Raising a lower bound a few operators at a time: one C–C σ bond and one C–H σ bond of isopentane

Isopentane (C₅H₁₂, SMILES CCC(C)C, with its heavy atoms numbered from the left). Bond lengths in Å: C2–C3 1.53; C3–H11 1.10. We keep 4 electrons in 4 atom-centred combinations of RHF/6-31G orbitals, and freeze the other 38. They are 1 = sp(C2→C3), 2 = sp(C3→C2), 3 = sp(C3→H11), 4 = s(H11).

Let a_p and b_p remove an up and a down electron from orbital p, and E_pq = a_p†a_q + b_p†b_q. Then H = Σ h_pq E_pq + ½ Σ (pq|rs) (E_pq E_rs − δ_qr E_ps) is defined by these rounded integrals, with h_pq = h_qp and (pq|rs) = (qp|rs) = (rs|pq). Any others are set to zero. That can drop small repulsion integrals, apart from their mean field, which we add to h. With that and the rounding, this H is only a model of the active space. Energies are in millihartree.
h11 = −1535, h22 = −1883, h33 = −1891, h44 = −1484, h12 = −452, h13 = −57, h14 = −38, h23 = −141, h24 = −54, h34 = −410
(11|11) = 786, (11|22) = 486, (11|33) = 369, (11|44) = 259, (22|22) = 800, (22|33) = 659, (22|44) = 375, (33|33) = 803, (33|44) = 489, (44|44) = 807
(12|12) = 14, (13|13) = 4, (23|23) = 70, (24|24) = 6, (34|34) = 14
(11|12) = 16, (11|13) = −18, (11|14) = −5, (11|23) = 23, (11|24) = 13, (11|34) = −7, (22|12) = 14, (22|13) = 6, (22|14) = −2, (22|23) = 27, (22|24) = 20, (22|34) = −24, (33|12) = −9, (33|13) = 18, (33|23) = 29, (33|24) = 8, (33|34) = −2, (44|13) = 12, (44|23) = 25, (44|24) = −19, (44|34) = 24
(12|23) = 6, (13|23) = −3, (23|24) = −5, (23|34) = 7, (24|34) = −2

E₀ is the lowest energy of this finite-basis H for N↑ = 2 up and N↓ = 2 down electrons. Write u_p = a_p†a_p and d_p = b_p†b_p for the occupations. ⟨H⟩ is linear in the moments, the expectation values of normal-ordered products, which make up the reduced density matrices (RDMs). As H is real, we can take the state to be real, so that a product and its adjoint have the same moment. We also average every state over exchanging up and down, so that ⟨d1⟩ = ⟨u1⟩ and so on. Minimizing ⟨H⟩ over all values of the moments that meet a chosen set of necessary conditions is a semidefinite program, and gives a lower bound (the variational 2-RDM method, or bootstrap).

The N-representability conditions that we impose are:
- Sum rules: ⟨(N↑ − 2)X⟩ = ⟨(N↓ − 2)X⟩ = 0, where X is 1, a_p†a_q or b_p†b_q.
- Products of occupations have the moments of some probability distribution over determinants. Any other moment has the box bounds ±0.5.
- The square O†O has ⟨O†O⟩ ≥ 0 for every real combination O of the operators in a chosen basis, so that their moment matrix ⟨A†B⟩ is positive semidefinite. It has a block for each way of changing N↑ and N↓, up to exchanging them: a†a (with b†b and 1), a†b, aa, ba, a†a†, a†b†, a and a†. Complete blocks give the P (pair), Q (hole pair) and G (particle–hole) conditions.

This H is small enough to diagonalize, so we do that first. To make a trial state, we take the main kets of the exact lowest state, and optimize and round their amplitudes. This trial state, which we don't normalize, gives an upper bound. In its kets, pq creates the singlet pair a_p†b_q† + a_q†b_p†, and pp creates a_p†b_p†.
ψ = 100|12 34⟩ + 90|12 33⟩ + 83|11 34⟩ + 82|22 34⟩ + 81|11 33⟩ + 74|12 44⟩ + 70|22 33⟩ + 67|22 44⟩ + 58|11 44⟩ + 4|14 23⟩ − 3|11 22⟩ − 2|11 23⟩ − 2|33 44⟩ − |23 44⟩
Its energy is U ≈ −5634.683, and its correlation energy, counted from the determinant of its most occupied natural orbitals, is 31. The orbitals hold 1.01, 0.99, 1.08 and 0.92 electrons. By the gap we mean U minus the lower bound, and by a gain or loss a rise or fall of the lower bound. We also solve with complete blocks beforehand, and use that bound and E₀ to judge our progress and decide when to stop.

We start with the operators that come nearest to annihilating ψ, those whose ⟨A†A⟩ in ψ is under 0.7 times its average over all states with this number and spin:
Block a†a: a1†a4, a2†a4, a3†a1, a3†a2, b1†b4, b2†b4, b3†b1, b3†b2
Block a†b: a3†b4
Block aa: a2a1, a4a3
Block ba: b4a4
Block a†a†: a1†a2†, a3†a4†
Block a†b†: a3†b3†
The bound is then −6916.

At each step we look for single operators or small groups that would rule out the current minimizer, and shortlist them, mainly by cheap estimates that use ψ. We try each candidate by solving again, and keep the one that raises the bound most per operator. Those that we show or work through are picked afterwards: the winner, and a sample that favours large gains and violations. Choices are made before rounding, and ties or very near ties are broken arbitrarily. Gains, losses and computed bounds follow from the rounded gaps, so a very small gain or loss shows as zero. Moments, matrix entries, weights and other diagnostics are each rounded from unrounded values, so they can disagree in the last digits, or show as zero when small. Numbers are computed in floating point unless they are called proved. Proved bounds are rounded outwards, and the windows between them come from the printed numbers, as do percentages. By the minimizer we mean the optimal moments, taken near their analytic centre if they aren't unique.

The dual solution is a certificate: it writes ⟨H⟩ as the bound plus nonnegative terms, such as weighted squares. A term's slack is its value in ψ, so the slacks add up to the gap and show where the bound, or ψ, falls short. In a tight certificate, an operator's square can therefore have a large weight only if the operator nearly annihilates ψ. A certificate's split into squares isn't unique, so squares that we quote in different places can come from different splits. In tables, O combines the new operators, and perhaps some already in the basis, so that its square has a negative average at the minimizer.

Step 1. The gap is 1281. We try 51 candidates, and show 6.
Terms with most slack, taking at most one from each block: 230(0.5 − ⟨a2†a3⟩) has 116; 152(0.5 − ⟨a1†a4⟩) has 76; 140(0.5 − ⟨d4a2†a4⟩) has 70.
The off-diagonal moments that lower the minimizer's energy most, relative to ψ, are ⟨a2†a3⟩ = 0.5 (0.00 in ψ; coefficient −564 in ⟨H⟩, counting every term with this moment), ⟨a1†a3⟩ = 0.5 (0.00 in ψ; coefficient −228 in ⟨H⟩), ⟨a2†a4⟩ = 0.5 (0.00 in ψ; coefficient −216 in ⟨H⟩) and ⟨a1†a4⟩ = 0.5 (0.00 in ψ; coefficient −152 in ⟨H⟩).
add | O | ⟨O†O⟩ | in ψ | gain
1 | a2†a4 + a3†a1 + b2†b4 + b3†b1 − 1.2 | −3.4 | 2.4 | 99
a1†a2 | a1†a2 + 0.7 a3†a2 + 0.7 b3†b2 | −1.4 | 0.71 | 50
u2 | u2 − a3†a1 − b3†b1 | −1.5 | 1.0 | 44
b4a2 | b4a4 − 0.6 b4a2 | −0.42 | 0.25 | 69
a1†b3† | a3†b3† + 0.8 a1†b3† | −1.3 | 0.32 | 23
a2†b2† | a2†b2† + a3†b3† | −1.0 | 0.37 | 70
We keep the constant.

Step 2. The gap is 1182. We try 51 candidates, and show 10.
The minimizer has ⟨a2†b4†b3a3⟩ = −0.5 (0.00 in ψ; coefficient 28 in ⟨H⟩), ⟨u3u4⟩ = 0.5 (0.00 in ψ), ⟨a2†a3⟩ = 0.36 (0.00 in ψ; coefficient −564 in ⟨H⟩), ⟨u2⟩ = 0.5, ⟨u3⟩ = 0.5, ⟨u2u3⟩ = 0 and ⟨a3†a4⟩ = 0.5. For O = a4†a3 + 0.6 b3†b2 − 0.5,
⟨O†O⟩ = [⟨u3⟩ − ⟨u3u4⟩] + 0.36[⟨u2⟩ − ⟨u2u3⟩] + 0.25 + 1.2⟨a2†b4†b3a3⟩ − ⟨a3†a4⟩ − 0.6⟨a2†a3⟩ = 0.00 + 0.18 + 0.25 − 0.60 − 0.50 − 0.22 = −0.89, against 0.38 in ψ.
Adding a4†a3 would constrain ⟨a3†a4⟩, ⟨a2†b4†b3a3⟩ and ⟨a2†b3†b4a4⟩, whose box-bound terms have slack 16 + 14 + 4 = 34. It gains 111.
Other candidates:
add | O | ⟨O†O⟩ | in ψ | gain
a3†a4 | a3†a4 − 0.6 a3†a1 + 0.6 b3†b2 | −1.0 | 0.62 | 77
b1†b2 | b1†b2 + 0.6 a3†a2 − 0.6 b1†b4 | −1.0 | 0.66 | 91
b2†b1 | b2†b1 + 0.6 a3†a2 − 0.5 | −0.88 | 0.35 | 97
b3†b4 | b3†b4 + 0.6 a3†a2 − 0.6 b3†b1 | −1.0 | 0.62 | 77
b4†b3 | b4†b3 + 0.6 a3†a2 − 0.5 | −0.88 | 0.38 | 111
a3a1, a3a2 | a3a1 − a3a2 − 0.7 a2a1 | −2.2 | 0.01 | 136
b2a4 | b4a4 − 0.6 b2a4 | −0.42 | 0.25 | 58
a1†a3† | a1†a3† − 0.6 a3†a4† | −0.42 | 0.23 | 6
a1†a4† | a1†a4† + 0.6 a1†a2† | −0.42 | 0.26 | 44
We keep a4†a3, which moves an electron from sp(C3→H11) to s(H11). The new certificate has a4†a3 in the square of a4†a3 + 0.71 a1†a4 + 0.12 b3†b2 − 0.95 + …, with weight 118, and its cross terms with a4†a3 supply all of the coefficient 28 of ⟨a2†b4†b3a3⟩ in ⟨H⟩.

Step 3. The gap is 1071. We try 51 candidates, and show 6.
The minimizer has ⟨d4a3†a4⟩ = −0.5 (0.22 in ψ; coefficient 96 in ⟨H⟩), ⟨u3⟩ = 0.5, ⟨u4⟩ = 0.5, ⟨u3d4⟩ = 0.45, ⟨u4d4⟩ = 0 and ⟨a3†a4⟩ = 0.5. For O = a4†b3 − 0.8 a4†b4,
⟨O†O⟩ = [⟨u3⟩ − ⟨u3d4⟩] + 0.64[⟨u4⟩ − ⟨u4d4⟩] − 1.6[⟨a3†a4⟩ − ⟨d4a3†a4⟩] = 0.05 + 0.32 − 1.60 = −1.23, against less than 0.01 in ψ.
Adding a4†b3 and a4†b4 would constrain ⟨d4a3†a4⟩, ⟨a3†b3†b4a4⟩ and ⟨a3†a4⟩, whose box-bound terms have slack 24 + 20 + 14 = 58. They gain 99, and separately they gain 13 and 30.
Other candidates:
add | O | ⟨O†O⟩ | in ψ | gain
b3†b4 | b3†b4 − 0.9 a2†a4 − 0.9 b3†b1 | −1.2 | 0.84 | 72
d4 | a2†a4 − b3†b1 − d4 | −1.5 | 0.91 | 132
a4†b3 | a3†b4 − a4†b3 | −0.90 | 0.82 | 13
b4a2 | b4a2 − b4a4 | −1.0 | 0.40 | 64
b4a3 | b4a4 + 0.6 b4a3 | −0.44 | 0.54 | 49
We keep d4, which counts the down electrons in s(H11). The new certificate has d4 in the square of d4 − 0.48 a2†a4 + 0.18 b3†b1 − 0.68 + …, with weight 134, and its cross terms with d4 supply all of the coefficient 48 of ⟨u4a1†a3⟩ in ⟨H⟩.

Step 4. The gap is 939. We try 51 candidates, and show 12.
Terms with most slack: the square of a4†a3 + 0.78 a3†a2 + 0.49 a1†a4 − 0.98 + … with weight 164 has 136; 140(0.5 + ⟨a2†b2†b3a3⟩) has 70; 96(0.5 − ⟨d1a1†a3⟩) has 48.
(a) The minimizer has ⟨a2†b3†b2a4⟩ = 0.5 (0.00 in ψ; coefficient −20 in ⟨H⟩), ⟨u3a2†a4⟩ = 0.5 (0.00 in ψ; coefficient 4 in ⟨H⟩), ⟨a2†b3†b4a4⟩ = 0.30 (0.00 in ψ; coefficient −8 in ⟨H⟩), ⟨u3⟩ = 0.5, ⟨u4⟩ = 0.5, ⟨u2u3⟩ = 0.39, ⟨u2u4⟩ = 0.03 and ⟨u3u4⟩ = 0.08. For O = a2†a3 + 0.7 a4†a3 − 0.7 b2†b4,
⟨O†O⟩ = [⟨u3⟩ − ⟨u2u3⟩] + 0.49[⟨u3⟩ − ⟨u3u4⟩] + 0.49[⟨u4⟩ − ⟨u2u4⟩] − 1.4⟨u3a2†a4⟩ − 1.4⟨a2†b3†b2a4⟩ − 0.98⟨a2†b3†b4a4⟩ = 0.11 + 0.21 + 0.23 − 0.70 − 0.70 − 0.29 = −1.14, against 0.65 in ψ.
Adding a2†a3 would constrain ⟨a2†b2†b3a3⟩, ⟨u3a2†a4⟩, ⟨a3†a4⟩, ⟨u2a3†a4⟩ and 2 more, whose box-bound terms have slack 70 + 24 + 14 + 12 + 16 = 136. It gains 101.
(b) The minimizer has ⟨d3a1†a4⟩ = −0.5 (0.00 in ψ; coefficient 0 in ⟨H⟩), ⟨u3a1†a4⟩ = −0.38 (0.00 in ψ; coefficient 0 in ⟨H⟩), ⟨u1u4⟩ = 0.39 and ⟨a1†b4†b1a4⟩ = −0.05. For O = a1†a4 + 0.9 d3 + 0.8 b1†b4,
⟨O†O⟩ = 1.64[⟨u4⟩ − ⟨u1u4⟩] + 0.81⟨u3⟩ + 1.8⟨d3a1†a4⟩ + 1.6⟨a1†b4†b1a4⟩ + 1.44⟨u3a1†a4⟩ = 0.18 + 0.41 − 0.90 − 0.08 − 0.55 = −0.94, against 0.81 in ψ.
Adding d3 would constrain ⟨d3a1†a3⟩, ⟨u3a2†a4⟩, ⟨d3a2†a4⟩, ⟨d3a1†a4⟩ and ⟨d3a2†a3⟩, whose box-bound terms have slack 24 + 24 + 10 + 4 + 4 = 66. It gains 57.
(c) For O = a4a3 + 0.7 a3a2,
⟨O†O⟩ = ⟨u3u4⟩ + 0.49⟨u2u3⟩ − 1.4⟨u3a2†a4⟩ = 0.08 + 0.19 − 0.70 = −0.43, against 0.13 in ψ.
Adding a3a2 would constrain ⟨u3a2†a4⟩, whose box-bound term has slack 24. It gains 26.
Gains from other candidates: u3 → 70; a3†a4 → 83; d1 → 42; b2†b1 → 31; b2†b3 → 92; b3†b4 → 101; a4†b2 → 5; a1†b1† → 4; a2†b2† → 70.
We keep a2†a3, which moves an electron from sp(C3→H11) to sp(C3→C2). The new certificate has a2†a3 in the square of b3†b2 + 0.83 a2†a3 + 0.79 a3†a2 − 0.38 + …, with weight 85, and its cross terms with a2†a3 supply all of the coefficient 140 of ⟨a2†b2†b3a3⟩ in ⟨H⟩.

Step 5. The gap is 838. We try 51 candidates, and show 11.
(a) The minimizer has ⟨a2†b4†b3a4⟩ = 0.5 (0.00 in ψ; coefficient −8 in ⟨H⟩), ⟨u3a1†a4⟩ = −0.30 (0.00 in ψ; coefficient 0 in ⟨H⟩), ⟨a1†a4⟩ = 0.20 (0.00 in ψ; coefficient −152 in ⟨H⟩), ⟨u1⟩ = 0.5, ⟨u4⟩ = 0.5, ⟨u1u3⟩ = 0.28, ⟨u2u4⟩ = 0.28, ⟨u3u4⟩ = 0.09 and ⟨a1†b2†b4a3⟩ = −0.11. For O = b3†b4 − 0.9 a2†a4 − 0.9 b3†b1,
⟨O†O⟩ = [⟨u4⟩ − ⟨u3u4⟩] + 0.81[⟨u4⟩ − ⟨u2u4⟩] + 0.81[⟨u1⟩ − ⟨u1u3⟩] − 1.8⟨a2†b4†b3a4⟩ − 1.8[⟨a1†a4⟩ − ⟨u3a1†a4⟩] + 1.62⟨a1†b2†b4a3⟩ = 0.41 + 0.18 + 0.18 − 0.90 − 0.90 − 0.18 = −1.21, against 0.84 in ψ.
Adding b3†b4 would constrain ⟨a3†b3†b4a4⟩, ⟨a2†b3†b4a3⟩, ⟨a3†a4⟩ and ⟨a2†b4†b3a4⟩, whose box-bound terms have slack 20 + 14 + 14 + 4 = 52. It gains 86.
(b) The minimizer has ⟨d3a1†a3⟩ = −0.5 (0.00 in ψ; coefficient 72 in ⟨H⟩), ⟨d3a2†a4⟩ = 0.5 (0.00 in ψ; coefficient 32 in ⟨H⟩), ⟨u3⟩ = 0.5 and ⟨a1†a2†a4a3⟩ = 0.09. For O = d3 − 0.9 a2†a4 + 0.9 a3†a1,
⟨O†O⟩ = ⟨u3⟩ + 0.81[⟨u4⟩ − ⟨u2u4⟩] + 0.81[⟨u1⟩ − ⟨u1u3⟩] − 1.8⟨d3a2†a4⟩ + 1.8⟨d3a1†a3⟩ − 1.62⟨a1†a2†a4a3⟩ = 0.50 + 0.18 + 0.18 − 0.90 − 0.90 − 0.15 = −1.09, against 0.92 in ψ.
Adding d3 would constrain ⟨d3a1†a3⟩, ⟨d3a2†a4⟩, ⟨d3a1†a4⟩ and ⟨d3a2†a3⟩, whose box-bound terms have slack 24 + 10 + 4 + 4 = 42. It gains 54.
(c) The minimizer has ⟨d3a1†a2⟩ = 0.5 (0.27 in ψ; coefficient −36 in ⟨H⟩), ⟨u1d3⟩ = 0.22 and ⟨u2d3⟩ = 0.37. For O = a2†b3 + 0.9 a1†b3,
⟨O†O⟩ = [⟨u3⟩ − ⟨u2d3⟩] + 0.81[⟨u3⟩ − ⟨u1d3⟩] − 1.8⟨d3a1†a2⟩ = 0.13 + 0.23 − 0.90 = −0.54, against 0.013 in ψ.
Adding a1†b3 and a2†b3 would constrain ⟨d3a1†a2⟩, whose box-bound term has slack 23. They gain 38, and separately they gain 0 and 0.
Gains from other candidates: a1†a2 → 71; u3 → 81; d2 → 39; b4†b3 → 41; b2a2 → 6; b2a4 → 19; a1†b4† → 4; a3†b1† → 30.
We keep b3†b4, which moves an electron from s(H11) to sp(C3→H11).

Step 6. The gap is 752. We try 51 candidates, and show 7.
Slack in each block or other part of the certificate, leaving out any that rounds to zero: box bounds 320, determinants 229, a†a 183, a†b 3, ba 15, a†b† 2.
Off the diagonal, the energy is lowered most by ⟨a1†a3⟩ = 0.35 (0.00 in ψ; coefficient −228 in ⟨H⟩), ⟨d3a2†a3⟩ = −0.5 (0.00 in ψ; coefficient 116 in ⟨H⟩) and ⟨a2†a3⟩ = 0.09 (0.00 in ψ; coefficient −564 in ⟨H⟩).
The minimizer has ⟨a2†b2†b4a4⟩ = −0.5 (0.00 in ψ; coefficient 12 in ⟨H⟩), ⟨u2d2⟩ = 0 and ⟨u4d4⟩ = 0. For O = b2a2 + b4a4,
⟨O†O⟩ = ⟨u2d2⟩ + ⟨u4d4⟩ + 2⟨a2†b2†b4a4⟩ = 0.00 + 0.00 − 1.00 = −1.00, against 0.37 in ψ.
Adding b2a2 would constrain ⟨a2†b2†b4a4⟩, whose box-bound term has slack 6. It gains 6. The new minimizer satisfies this square mainly by moving ⟨a2†b2†b4a4⟩ from −0.5 to 0.
Other candidates:
add | O | ⟨O†O⟩ | in ψ | gain
u3 | u3 + 0.9 b1†b4 + 0.9 b3†b2 | −1.1 | 0.91 | 94
u4 | u4 + 0.8 d4 − 0.7 a4†a3 + 0.7 b3†b4 − 0.8 | −0.47 | 0.005 | 140
b1a1, b1a3 | b1a1 − 0.7 b1a3 | −0.51 | 0.35 | 62
a1†a4†, a2†a4† | a3†a4† + 0.9 a1†a4† + 0.9 a2†a4† | −1.2 | 0.01 | 92
a2†a4† | a1†a2† + 0.8 a2†a4† | −0.50 | 0.18 | 25
a3†b1† | a3†b3† + 0.8 a3†b1† | −1.1 | 0.32 | 36
We keep u4, which counts the up electrons in s(H11). The operator u4 − 0.9 a4†a3 takes an electron from the antibonding combination of s(H11) and sp(C3→H11), φ4 − 0.9φ3 (where φ_p is orbital p), which holds only 0.009 up electrons. So its square averages to only 0.016 in ψ, against 0.46 for u4 alone. The new certificate has u4 in the square of u4 + 0.76 d4 − 0.6 a4†a3 − 0.8 + …, with weight 415, and its cross terms with u4 supply −502 of the coefficient −1640 of ⟨a3†a4⟩ in ⟨H⟩.

Step 7. The gap is 612. We try 50 candidates, and show 10.
add | O | ⟨O†O⟩ | in ψ | gain
a1†a3 | a1†a3 − 0.9 a1†a4 + 0.9 a2†a3 | −1.4 | 0.16 | 126
u3 | u3 + 0.9 b1†b4 + 0.9 b3†b2 | −1.1 | 0.91 | 115
d3 | d3 + 0.8 a3†a1 + 0.8 a3†a2 − 0.5 | −1.4 | 0.84 | 108
b4†b2 | b3†b2 + b4†b2 + 0.6 a2†a4 | −1.0 | 0.09 | 61
a3†b1 | a3†b1 − a3†b4 | −0.84 | 0.39 | 3
a3a1, a3a2 | a2a1 − a3a1 + a3a2 | −1.4 | 0.01 | 103
b4a2 | b4a4 − 0.7 b4a2 | −0.050 | 0.28 | 0
a1†a4†, a2†a4† | a1†a4† + a2†a4† + a3†a4† | −1.4 | 0.01 | 103
a3†b1† | a3†b3† + 0.9 a3†b1† | −1.1 | 0.36 | 28
a4†b3† | a3†b3† + 0.9 a4†b3† | −0.89 | 0.007 | 10
We keep a1†a3, which moves an electron from sp(C3→H11) to sp(C2→C3). The operator a1†a3 + a2†a3 puts an electron into the bonding combination of sp(C2→C3) and sp(C3→C2), φ1 + φ2, which already holds 0.99 up electrons. So its square averages to only 0.0090 in ψ, against 0.27 for a1†a3 alone. The new certificate has a1†a3 in the square of a1†a3 + 0.85 a2†a3 + 0.27 u4 − 0.11 + …, with weight 350, and its cross terms with a1†a3 supply −78 of the coefficient −228 of ⟨a1†a3⟩ in ⟨H⟩.

Step 8. The gap is 486. We try 45 candidates.
Slack by part: box bounds 292, determinants 123, a†a 71.
Terms with most slack: 96(0.5 − ⟨d1a1†a3⟩) has 48; 615⟨u1u3d1d4⟩ has 38.
Off the diagonal, the energy is lowered most by ⟨d3a2†a3⟩ = −0.5 (0.00 in ψ; coefficient 116 in ⟨H⟩), ⟨d1a1†a2⟩ = −0.5 (0.25 in ψ; coefficient 64 in ⟨H⟩), ⟨d2a2†a4⟩ = −0.5 (0.00 in ψ; coefficient 80 in ⟨H⟩) and ⟨d3a1†a3⟩ = −0.5 (0.00 in ψ; coefficient 72 in ⟨H⟩).
As a check, we then solve for each operator not yet in block a†a, with these gains: u1 → 59; a1†a2 → 30; a2†a1 → 31; u2 → 37; u3 → 63; a3†a4 → 38; a4†a1 → 26; a4†a2 → 33; d1 → 66; b1†b2 → 35; b1†b3 → 22; b2†b1 → 34; d2 → 33; b2†b3 → 34; d3 → 56; b4†b1 → 26; b4†b2 → 35; b4†b3 → 30.
And for each not yet in block a†b†: a1†b1† → 0; a1†b2† → 0; a1†b3† → 15; a1†b4† → 0; a2†b1† → 0; a2†b2† → 0; a2†b3† → 2; a2†b4† → 0; a3†b1† → 15; a3†b2† → 2; a3†b4† → 10; a4†b1† → 0; a4†b2† → 0; a4†b3† → 10; a4†b4† → 0.
The best of these is also the best of our candidates. We keep d1, which counts the down electrons in sp(C2→C3).

Step 9. The gap is 420. We try 39 candidates, and show 11.
(a) The minimizer has ⟨d3a1†a3⟩ = −0.5 (0.00 in ψ; coefficient 72 in ⟨H⟩), ⟨d3a2†a3⟩ = −0.46 (0.00 in ψ; coefficient 116 in ⟨H⟩), ⟨u3⟩ = 0.52, ⟨u1u3⟩ = 0.24, ⟨u2u3⟩ = 0.26 and ⟨u3a1†a2⟩ = 0.26. For O = a1†a3 + a2†a3 + d3,
⟨O†O⟩ = [⟨u3⟩ − ⟨u1u3⟩] + [⟨u3⟩ − ⟨u2u3⟩] + ⟨u3⟩ − 2⟨u3a1†a2⟩ + 2⟨d3a1†a3⟩ + 2⟨d3a2†a3⟩ = 0.28 + 0.26 + 0.52 − 0.52 − 1.00 − 0.92 = −1.38, against 0.55 in ψ.
Adding d3 would constrain ⟨d3a1†a3⟩, whose box-bound term has slack 24. It gains 76.
(b) The minimizer has ⟨d3a2†a4⟩ = 0.49 (0.00 in ψ; coefficient 32 in ⟨H⟩), ⟨u1⟩ = 0.5, ⟨u4⟩ = 0.48, ⟨u2u4⟩ = 0.22 and ⟨a1†a2†a4a3⟩ = 0.00. For O = u3 + 0.9 b3†b1 − 0.8 b2†b4,
⟨O†O⟩ = ⟨u3⟩ + 0.81[⟨u1⟩ − ⟨u1u3⟩] + 0.64[⟨u4⟩ − ⟨u2u4⟩] + 1.8⟨d3a1†a3⟩ − 1.6⟨d3a2†a4⟩ − 1.44⟨a1†a2†a4a3⟩ = 0.52 + 0.21 + 0.17 − 0.90 − 0.78 + 0.00 = −0.78, against 0.88 in ψ.
Adding u3 would constrain ⟨d3a1†a3⟩, whose box-bound term has slack 24. It gains 86.
(c) The minimizer has ⟨a3†b4†b3a4⟩ = −0.5 (0.29 in ψ; coefficient 28 in ⟨H⟩), ⟨u3d3⟩ = 0.18 and ⟨u4d4⟩ = 0.14. For O = a3†b3 − a4†b4,
⟨O†O⟩ = [⟨u3⟩ − ⟨u3d3⟩] + [⟨u4⟩ − ⟨u4d4⟩] + 2⟨a3†b4†b3a4⟩ = 0.34 + 0.34 − 1.00 = −0.32, against 1.2 in ψ.
Adding a3†b3 and a4†b4 would constrain ⟨a3†b4†b3a4⟩, whose box-bound term has slack 22. They gain 40, and separately they gain 18 and 0.
Gains from other candidates: u1 → 6; u2 → 76; a3†a4 → 40; b4†b3 → 29; a1†b2, a2†b1 and a3†b2 → 54; b2a2 → 6; a1†b1†, a1†b2† and a2†b1† → 8; a3†b4† and a4†b3† → 39.
We keep u3, which counts the up electrons in sp(C3→H11).

Step 10. The gap is 334. We try 30 candidates, and show 6.
Terms with most slack: 654⟨u1u3d1d4⟩ has 40; 574⟨u2u3d2d4⟩ has 34; the square of b3†b2 + 0.77 a3†a2 + 0.62 a2†a3 − 0.72 + … with weight 83 has 31.
Off the diagonal, the energy is lowered most by ⟨d1a1†a2⟩ = −0.5 (0.25 in ψ; coefficient 64 in ⟨H⟩), ⟨a2†b3†b2a3⟩ = −0.23 (−0.01 in ψ; coefficient 140 in ⟨H⟩), ⟨a3†b4†b3a4⟩ = −0.5 (0.29 in ψ; coefficient 28 in ⟨H⟩) and ⟨a1†b2†b1a2⟩ = −0.5 (0.29 in ψ; coefficient 28 in ⟨H⟩).
add | O | ⟨O†O⟩ | in ψ | gain
b1†b2 | b1†b2 + 0.9 a3†a2 + 0.8 a2†a3 | −0.85 | 0.85 | 70
b2†b1 | b2†b1 + 0.9 a3†a2 + 0.8 a2†a3 | −0.85 | 0.86 | 69
b4†b2 | a2†a4 + b4†b2 | −0.47 | 0.49 | 32
a1†b2 | a1†b2 − 0.6 a3†b4 | −0.082 | 0.26 | 0
b2a2 | b2a2 + 0.9 b4a4 | −0.78 | 0.33 | 6
a1†b1†, a1†b2†, a2†b2† | a1†b1† + 0.7 a1†b2† + 0.5 a2†b2† | −1.7 | 0.09 | 70
We keep b1†b2, which moves an electron from sp(C3→C2) to sp(C2→C3). The operator b1†b2 − d1 takes an electron from the antibonding combination of sp(C3→C2) and sp(C2→C3), φ2 − φ1, which holds only 0.008 down electrons. So its square averages to only 0.016 in ψ, against 0.50 for b1†b2 alone. The new certificate has b1†b2 in the square of b1†b2 − d1 + 0.19 b3†b2 − 0.16 b3†b1 + …, with weight 489.

Step 11. The gap is 264.1. We try 32 candidates, and show 9.
Slack by part: box bounds 72, determinants 122, a†a 70.
add | O | ⟨O†O⟩ | in ψ | gain
a1†a2, a2†a1 | b1†b2 + 0.8 a1†a2 + 0.8 a2†a1 − 0.8 | −1.9 | 0.53 | 46.1
a2†a1, u2, b2†b1 | a2†a1 − u2 + 0.8 b1†b2 + 0.8 b2†b1 | −2.6 | 0.67 | 179.3
a2†a1, b2†b1 | a2†a1 + 0.8 b1†b2 + 0.8 b2†b1 − 0.8 | −1.9 | 0.54 | 46.0
a3†a4 | a3†a4 + b3†b4 − 0.7 | −0.91 | 0.62 | 36.2
b2†b1 | a4†a3 + 0.9 b2†b1 − 0.8 u4 + 0.6 b1†b2 − 0.8 | −0.41 | 0.076 | 1.8
b2†b3 | a1†a3 + a2†a3 + b2†b3 | −0.68 | 0.27 | 32.0
b4†b3 | a4†a3 + b4†b3 − 0.7 | −0.82 | 0.78 | 29.8
b2a2 | b2a2 + 0.9 b4a4 | −0.78 | 0.33 | 5.8
a1†b1†, a2†b2† | a1†b1† + a2†b2† | −1.0 | 0.83 | 14.3
We keep a2†a1, u2 and b2†b1. The operator a2†a1 − u2 takes an electron from the antibonding combination of sp(C2→C3) and sp(C3→C2), φ1 − φ2, which holds only 0.008 up electrons. So its square averages to only 0.016 in ψ, against 0.50 for a2†a1 alone. The new certificate has a2†a1 in the square of u3 + 0.91 u4 − 0.44 a2†a1 + 0.43 u2 − 0.59 + …, with weight 165.

Steps 12 to 24, showing only what we keep:
step | gap | add | O | ⟨O†O⟩ | in ψ | gain
12 | 84.8 | a3†a4 | a3†a4 + b3†b4 − 0.7 | −0.91 | 0.62 | 34.6
13 | 50.2 | b4†b2 | a2†a4 + b4†b2 | −0.52 | 0.49 | 31.1
14 | 19.10 | b2†b3 | a2†a3 + b2†b3 + 0.9 a1†a3 + 0.8 b1†b4 | −0.42 | 0.033 | 9.60
15 | 9.50 | a4†a2 | a3†a1 + b3†b1 + 0.9 a4†a2 + 0.9 b4†b2 | −0.092 | 0.053 | 1.13
16 | 8.37 | a3†b4†, a4†b4† | a3†b4† + 0.7 a3†b3† + 0.6 a4†b4† | −0.019 | 0.0021 | 1.53
17 | 6.84 | a2†b2† | a3†b3† + 0.7 a3†b4† + 0.2 a2†b2† | −0.0076 | 0.0084 | 0.97
18 | 5.87 | a4†a1 | a4†a1 + 0.8 b3†b2 + 0.8 b4†b2 + 0.6 a3†a2 + 0.5 a3†a1 | −0.020 | 0.013 | 0.34
19 | 5.53 | a1†b1†, a2†b1† | a2†b1† + 0.8 a2†b2† + 0.5 a1†b1† | −0.011 | 0.0029 | 0.88
20 | 4.65 | a2†b1, a4†b4 | a3†b4 + 0.7 a4†b4 + 0.2 a2†b1 | −0.0069 | 0.0079 | 0.90
21 | 3.75 | d2 | (no short one found with round coefficients and a sizeable violation) | – | – | 0.37
22 | 3.38 | a4†b3 | a4†b3 − 0.9 a4†b4 − 0.1 a2†b1 | −0.0016 | 0.0021 | 0.39
23 | 2.987 | a1†b1 | a2†b1 + a3†b4 + 0.8 a1†b1 + 0.7 a4†b3 | −0.0087 | 0.0041 | 0.129
24 | 2.858 | a1†b2 | a1†b2 + 0.9 a3†b4 − 0.8 a1†b1 + 0.8 a4†b3 | −0.010 | 0.0017 | 0.312

With 29 operators added, the bound is −5637.229 and the gap is 2.546. We stop here to keep the program small.

If a square averages to −v at the minimizer, forcing it up to zero should raise the bound by about kv²/2, where k is its stiffness. A new operator often gains more than that, since it allows other squares too. One extra solve gives the stiffness of every square: 1/k = gᵀ(∇²Φ)⁻¹g, where g is the gradient of that average with respect to the independent moments, and Φ = −μ Σ log det is the interior-point solver's barrier, summed over the blocks and scalar inequalities, at the central path's point with μ = gap/200. These estimates can be a poor guide, so we leave them out at steps where box bounds account for much of the gap.

To judge what completing one block would gain, we can add up kv²/2 over the negative eigenvectors that it would have at the last minimizer:
block | lowest eigenvalue | Σ kv²/2 | gain
a†a | −0.0034 | 0.15 | 0.204
a†b | −0.0027 | 0.10 | 0.219
aa | −0.000051 | 0.005 | 0.011
ba | −0.0071 | 0.40 | 0.655
a†a† | −0.000051 | 0.005 | 0.011
a†b† | −0.0012 | 0.025 | 0.102
Completing every block, which gives all of P, Q and G, would leave a gap of 1.272. Adding the T1 and T2 conditions as well, ⟨O†O + OO†⟩ ≥ 0 for every cubic O, would leave 0.315.

To see which of the first 18 choices still matter, we take each out of the final basis in turn:
operators | gain when added | loss if removed now
1 | 99 | 0.210
a4†a3 | 111 | 5.85
d4 | 132 | 9.18
a2†a3 | 101 | 0.92
b3†b4 | 86 | 22.62
u4 | 140 | 0.53
a1†a3 | 126 | 2.47
d1 | 66 | 0.58
u3 | 86 | 0.77
b1†b2 | 70 | 6.05
a2†a1, u2, b2†b1 | 179.3 | 35.6
a3†a4 | 34.6 | 22.63
b4†b2 | 31.1 | 0.63
b2†b3 | 9.60 | 1.08
a4†a2 | 1.13 | 0.174
a3†b4†, a4†b4† | 1.53 | 1.30
a2†b2† | 0.97 | 0.74
a4†a1 | 0.34 | 0.75

The sum-of-squares certificate for the conditions that we chose, rounded to rational numbers and verified in exact arithmetic, proves E₀ ≥ −5637.229. These are some of its main squares:
weight | operator | slack
1308 | u3 + 0.37 u4 + 0.3 a4†a3 − 0.6 + … | 0.48
729 | d2 + 0.44 b1†b2 − 0.36 b2†b1 − 0.48 + … | 0.39
491 | d1 − 0.71 u4 − 0.52 b1†b2 + 0.51 b2†b1 + … | 0.21
258 | a3†b4† + 0.62 a4†b4† + 0.6 a3†b3† + 0.19 a2†b1† + … | 0.14
221 | a2†b1† + 0.65 a2†b2† + 0.54 a1†b1† + 0.07 a3†b3† + … | 0.11
206 | a4†b4 + 0.65 a3†b4 − 0.58 a4†b3 + 0.31 a2†b1 + … | 0.07
The operator d2 − b2†b1 takes an electron from the antibonding combination of sp(C3→C2) and sp(C2→C3), φ2 − φ1, which holds only 0.008 down electrons. So its square averages to only 0.016 in ψ, against 0.50 for d2 alone.

With the trial state, we have proved −5637.229 ≤ E₀ ≤ −5634.682, a window of 2.547, or 8.2% of ψ's correlation energy. Our earlier diagonalization gave E₀ ≈ −5634.998, so the lower bound is off by 2.231 and the upper by 0.316.